LiHe₄¹⁰⁺ as a regular pentagon: a lower bound from the local energy, built term by term

An electron moves around these fixed nuclei, with positions (x, y, z) in bohr:
  1: charge 3 at (0.462, 0, 0)
  2: charge 2 at (−0.009, 0.647, 0)
  3: charge 2 at (−0.77, 0.4, 0)
  4: charge 2 at (−0.77, −0.4, 0)
  5: charge 2 at (−0.009, −0.647, 0)
E is the ground-state energy. In atomic units, without the constant repulsion between the nuclei, H = −∇²/2 + V, where V is the sum over the nuclei of −(charge)/(distance from the nucleus). Write Δ for ∇².
A variational calculation with many Gaussians gives E ≈ −13.40 (computed). The task is to prove a lower bound without a basis set.

Terms that are alike share a coefficient, and are written as sums:
  Σ_A is over nucleus 1
  Σ_B is over nuclei 2 and 5
  Σ_C is over nuclei 3 and 4
  Σ_K is over the pairs (1, 2) and (1, 5), 0.80 apart
  Σ_L is over the pairs (2, 3) and (5, 4), 0.80 apart
  Σ_M is over the pair (3, 4), 0.80 apart
Inside a sum, a is the electron's distance from the first nucleus and b from the second. So |∇a| = 1 and Δa = 2/a, and c = ∇a·∇b is the cosine of the angle between the directions to the two nuclei. Also r² = x² + y² + z².

The local energy of φ = exp(−S) is
  W = Hφ/φ = V + ΔS/2 − |∇S|²/2.
For any state ψ, integration by parts gives ⟨ψ|H − W|ψ⟩ = ∫|∇ψ − ψ∇φ/φ|²/2 ≥ 0, so E ≥ inf W (Barta's inequality). Here S must be finite inside the region. It may have cusps, but no kink across a surface, which would add a delta function to W. W is concave in the coefficients of S, so optimizing them is a convex problem with one constraint for each configuration, and only a few constraints are active. Adding a multiple of f to S changes W at the rate Δf/2 − ∇S·∇f. It can raise the best bound by at most its coefficient times the sum of these rates, weighted by the active constraints' Lagrange multipliers. Limits are for ε → 0⁺. Where W diverges, the constraint is that its leading coefficient is not negative, and the rates are those of that coefficient. The rates use the printed coefficients. Multipliers and optimized values are only computed. The multipliers add up to 1, apart from those where W diverges, and negligible ones are left out. “Proved” means that W ≥ the bound was verified for all configurations by interval arithmetic on boxes, with 1/r as a coordinate far away, and with each pole bounded through its coefficient. Proved bounds are rounded down, and the gaps and their percentages come from the bounds and E as printed.

Start with S = α Σ_A(a) + β Σ_B(a) + γ Σ_C(a), a product of orbitals on all the nuclei. W's poles at the nuclei must not be negative, so α ≥ 3, β ≥ 2 and γ ≥ 2. But far away all the ∇a are parallel, so |∇S|² tends to at least 121, and the best bound is only −121/2. S needs each cusp only near its own nucleus.

Each new term comes from a scan of simple ones, with additive constants sized from the variational calculation. Every candidate in turn is added, with all the coefficients roughly optimized, and one is picked by how close its bound comes to the computed E, with a penalty for a long formula. The other candidates shown are sampled afterwards, favouring those that gain, but leaving out any that beat it or nearly tie. Pairs of the candidates shown are tried too, though some may be skipped. A pair is kept only if it looks clearly better than those tried that include the term picked and have no tiny coefficient. The search also tries dropping a term that it added earlier. These tries are reported only when they are adopted.

Round 1. About 310 candidates are tried for a term δf, including these:
  f = ln(Σ_A(exp(−6a)) + 1.5 Σ_B(exp(−6a)) + Σ_C(exp(−6a))).
  f = Σ_B(ln(0.5 + a²)), Δf = Σ_B(6/(0.5 + a²) − 4a²/(0.5 + a²)²).
  f = Σ_L(b/(0.5 + a)), Δf = Σ_L(2/(b(0.5 + a)) − 2b/(a(0.5 + a)²) − 2c/(0.5 + a)² + 2b/(0.5 + a)³).
  f = ln(Σ_A(exp(−6a)) + 0.7 Σ_B(exp(−6a)) + Σ_C(exp(−6a))).
  f = ln(2 Σ_A(exp(−2.5a)) + Σ_B(exp(−2.5a)) + Σ_C(exp(−2.5a))).
  f = Σ_A(1/(0.05 + a²)), Δf = Σ_A(8a²/(0.05 + a²)³ − 6/(0.05 + a²)²).
  f = Σ_L(ln(a + b)), Δf = Σ_L(2/(a(a + b)) + 2/(b(a + b)) − 2(1 + c)/(a + b)²).
With all the coefficients optimized again:
  f | best δ | bound
  ln(Σ_A(exp(−6a)) + 1.5 Σ_B(exp(−6a)) + Σ_C(exp(−6a))) | −0.30 | −15.7
  Σ_B(ln(0.5 + a²)) | no gain (meaning under about 1% of what is left to gain)
  Σ_L(b/(0.5 + a)) | −2.1 | −25.9
  ln(Σ_A(exp(−6a)) + 0.7 Σ_B(exp(−6a)) + Σ_C(exp(−6a))) | −0.30 | −15.7
  ln(2 Σ_A(exp(−2.5a)) + Σ_B(exp(−2.5a)) + Σ_C(exp(−2.5a))) | −1.1 | −13.9
  Σ_A(1/(0.05 + a²)) | no gain
  Σ_L(ln(a + b)) | 4.5 | −27.7
Keep ln(2 Σ_A(exp(−2.5a)) + Σ_B(exp(−2.5a)) + Σ_C(exp(−2.5a))), so that S = α Σ_A(a) + β Σ_B(a) + γ Σ_C(a) + δ ln(2 Σ_A(exp(−2.5a)) + Σ_B(exp(−2.5a)) + Σ_C(exp(−2.5a))).
With δ = −1.14, γ = 0.2, β = 0.13 and α = 0.74, E ≥ −13.9 is proved, which leaves a gap of 0.50 to the computed E.
At the optimum, the active constraints are:
  (1) (−0.11, 0, 0.23), 0.62 from nucleus 1: multiplier 0.61
  (2) (0.68, 0, 0), 0.22 from nucleus 1: multiplier 0.28
  (3) (−0.059, 0.775, 0), 0.14 from nucleus 2: multiplier 0.11

Round 2. About 290 candidates are tried for a term ηf, including these:
  f = ln(Σ_A(exp(−6a)) + Σ_B(exp(−6a)) + 2 Σ_C(exp(−6a))).
  f = Σ_K(1/(a + b)), Δf = Σ_K(−2/(a(a + b)²) − 2/(b(a + b)²) + 4(1 + c)/(a + b)³).
  f = Σ_B(1/(0.2 + a²)), Δf = Σ_B(8a²/(0.2 + a²)³ − 6/(0.2 + a²)²).
  f = ln(Σ_A(exp(−4a)) + 0.7 Σ_B(exp(−4a)) + Σ_C(exp(−4a))).
With all the coefficients optimized again:
  f | rates at (1), (2), (3) | weighted sum | best η | bound
  ln(Σ_A(exp(−6a)) + Σ_B(exp(−6a)) + 2 Σ_C(exp(−6a))) | 10, −2.5, −20 | 3.2 | 0.039 | −13.79
  Σ_K(1/(a + b)) | 1.1, 6.4, 3.3 | 2.8 | 0.065 | −13.72
  Σ_B(1/(0.2 + a²)) | 3.0, 9.8, −33 | 0.94 | 0.038 | −13.87
  ln(Σ_A(exp(−4a)) + 0.7 Σ_B(exp(−4a)) + Σ_C(exp(−4a))) | 3.6, −0.97, −11 | 0.71 | 0.21 | −13.76
Keep Σ_K(1/(a + b)), so that S = α Σ_A(a) + β Σ_B(a) + γ Σ_C(a) + δ ln(2 Σ_A(exp(−2.5a)) + Σ_B(exp(−2.5a)) + Σ_C(exp(−2.5a))) + η Σ_K(1/(a + b)).
With η = 0.064, δ = −1.15, γ = 0.2, β = 0.2 and α = 0.752, E ≥ −13.73 is proved, which leaves a gap of 0.33.
At the optimum, the active constraints are:
  (1) (−0.13, 0, 0.34), 0.68 from nucleus 1: multiplier 0.45
  (2) (0.22, 0.32, 0), 0.40 from nuclei 1 and 2: multiplier 0.21
  (3) (−0.14, 0.86, 0), 0.25 from nucleus 2: multiplier 0.21
  (4) (0.69, 0, 0), 0.23 from nucleus 1: multiplier 0.13
  (5) (0.462 + ε, 0, 0), on nucleus 1: εW → α − 2.13δ − 3.12η − 3 (to three digits), multiplier 0.34

Round 3. About 290 candidates are tried for a term ζf, including these:
  f = ln(Σ_A(exp(−4a)) + 0.5 Σ_B(exp(−4a)) + Σ_C(exp(−4a))).
  f = ln(Σ_A(exp(−2.5a)) + Σ_B(exp(−2.5a)) + 5 Σ_C(exp(−2.5a))).
  f = ln(Σ_A(exp(−2.5a)) + Σ_B(exp(−2.5a)) + 10 Σ_C(exp(−2.5a))).
  f = ln(1.5 Σ_A(exp(−6a)) + Σ_B(exp(−6a)) + Σ_C(exp(−6a))).
With all the coefficients optimized again:
  f | rates at (1), (2), (3), (4), (5) | weighted sum | best ζ | bound
  ln(Σ_A(exp(−4a)) + 0.5 Σ_B(exp(−4a)) + Σ_C(exp(−4a))) | 4.8, −0.34, 1.6, −0.54, −3.8 | 1.1 | 0.16 | −13.62
  ln(Σ_A(exp(−2.5a)) + Σ_B(exp(−2.5a)) + 5 Σ_C(exp(−2.5a))) | −0.017, −1.4, 1.8, 2.6, −1.5 | −0.096 | −0.12 | −13.71
  ln(Σ_A(exp(−2.5a)) + Σ_B(exp(−2.5a)) + 10 Σ_C(exp(−2.5a))) | −0.732, −1.33, 1.66, 3.71, −1.22 | −0.19 | −0.096 | −13.70
  ln(1.5 Σ_A(exp(−6a)) + Σ_B(exp(−6a)) + Σ_C(exp(−6a))) | 12, 4.1, −1.1, −1.7, −5.9 | 3.8 | 0.036 | −13.64
Keep ln(Σ_A(exp(−4a)) + 0.5 Σ_B(exp(−4a)) + Σ_C(exp(−4a))), so that S = α Σ_A(a) + β Σ_B(a) + γ Σ_C(a) + δ ln(2 Σ_A(exp(−2.5a)) + Σ_B(exp(−2.5a)) + Σ_C(exp(−2.5a))) + η Σ_K(1/(a + b)) + ζ ln(Σ_A(exp(−4a)) + 0.5 Σ_B(exp(−4a)) + Σ_C(exp(−4a))).
With ζ = 0.16, η = 0.07, δ = −1.5, γ = 0.187, β = 0.134 and α = 0.66, E ≥ −13.63 is proved, which leaves a gap of 0.23.
At the optimum, the active constraints are:
  (1) (−0.35, 0.08, 0.36), 0.64 from nucleus 3: multiplier 0.46
  (2) (0.33, 0.23, 0), 0.27 from nucleus 1: multiplier 0.27
  (3) (−0.02, 0.83, 0), 0.18 from nucleus 2: multiplier 0.14
  (4) (0.71, 0, 0), 0.25 from nucleus 1: multiplier 0.13
  (5) (0.462 + ε, 0, 0), on nucleus 1: εW → α − 2.13δ − 3.12η − 3.8ζ − 3 (to three digits), multiplier 0.088

Round 4. About 280 candidates are tried for a term κf, including these:
  f = Σ_B(√(0.5 + a²)), Δf = Σ_B(3/√(0.5 + a²) − a²/((0.5 + a²)√(0.5 + a²))).
  f = Σ_A(ln(0.2 + a²)), Δf = Σ_A(6/(0.2 + a²) − 4a²/(0.2 + a²)²).
  f = y²/(0.5 + r²)², Δf = 2/(0.5 + r²)² − 28y²/(0.5 + r²)³ + 24r²y²/(0.5 + r²)⁴.
  f = ln(1.5 Σ_A(exp(−4a)) + Σ_B(exp(−4a)) + Σ_C(exp(−4a))).
  f = Σ_A(1/(0.05 + a²)).
  f = Σ_M(ab/(a + b)), Δf = Σ_M(2a/(b(a + b)) + 2b/(a(a + b)) + 2c/(a + b) − 2a(2 + c)/(a + b)² − 2b(2 + c)/(a + b)² + 4ab(1 + c)/(a + b)³).
  f = Σ_L(1/(a + b)), Δf = Σ_L(−2/(a(a + b)²) − 2/(b(a + b)²) + 4(1 + c)/(a + b)³).
With all the coefficients optimized again:
  f | rates at (1), (2), (3), (4), (5) | weighted sum | best κ | bound
  Σ_B(√(0.5 + a²)) | 0.333, 2.05, −1.69, −2.89, 0 | 0.094 | no gain
  Σ_A(ln(0.2 + a²)) | −1.5, 5.3, −4.5, 2.0, 0 | 0.37 | no gain
  y²/(0.5 + r²)² | 1.6, −1.7, −1.5, 0.99, 0 | 0.20 | no gain
  ln(1.5 Σ_A(exp(−4a)) + Σ_B(exp(−4a)) + Σ_C(exp(−4a))) | 4.4, −3.0, −4.4, 0.94, −3.8 | 0.39 | 0.15 | −13.581
  Σ_A(1/(0.05 + a²)) | 5.2, 27, 7.6, 97, 0 | 23 | 0.00060 | −13.610
  Σ_M(ab/(a + b)) | 0.25, 0.35, −0.65, −1.6, 0 | −0.090 | −0.36 | −13.595
  Σ_L(1/(a + b)) | 0.86, −0.59, 2.4, 2.2, 0 | 0.86 | 0.041 | −13.608
Keep ln(1.5 Σ_A(exp(−4a)) + Σ_B(exp(−4a)) + Σ_C(exp(−4a))), so that S = α Σ_A(a) + β Σ_B(a) + γ Σ_C(a) + δ ln(2 Σ_A(exp(−2.5a)) + Σ_B(exp(−2.5a)) + Σ_C(exp(−2.5a))) + η Σ_K(1/(a + b)) + ζ ln(Σ_A(exp(−4a)) + 0.5 Σ_B(exp(−4a)) + Σ_C(exp(−4a))) + κ ln(1.5 Σ_A(exp(−4a)) + Σ_B(exp(−4a)) + Σ_C(exp(−4a))).
With κ = 0.15, ζ = 0.09, η = 0.066, δ = −1.69, γ = 0.124, β = 0.186 and α = 0.52, E ≥ −13.586 is proved, which leaves a gap of 0.19.

So far, S = 0.52 Σ_A(a) + 0.186 Σ_B(a) + 0.124 Σ_C(a) − 1.69 ln(2 Σ_A(exp(−2.5a)) + Σ_B(exp(−2.5a)) + Σ_C(exp(−2.5a))) + 0.066 Σ_K(1/(a + b)) + 0.09 ln(Σ_A(exp(−4a)) + 0.5 Σ_B(exp(−4a)) + Σ_C(exp(−4a))) + 0.15 ln(1.5 Σ_A(exp(−4a)) + Σ_B(exp(−4a)) + Σ_C(exp(−4a)))
gives E ≥ −13.586. The gap is 1.4% of the binding energy, −E.

The search went further. Those steps are left out, as each gained little or was not proved, but they did lead to a better bound. The best one proved is E ≥ −13.539, which leaves a gap of 0.14, and comes from
  S = 0.52 Σ_A(a) + 0.198 Σ_B(a) − 0.167 Σ_C(a) − 1.72 ln(2 Σ_A(exp(−2.5a)) + Σ_B(exp(−2.5a)) + Σ_C(exp(−2.5a))) + 0.075 Σ_K(1/(a + b)) + 0.08 ln(Σ_A(exp(−4a)) + 0.5 Σ_B(exp(−4a)) + Σ_C(exp(−4a))) + 0.17 ln(1.5 Σ_A(exp(−4a)) + Σ_B(exp(−4a)) + Σ_C(exp(−4a))) + 0.3 Σ_C(√(0.2 + a²)) + 0.1x²y²/(0.5 + r²)².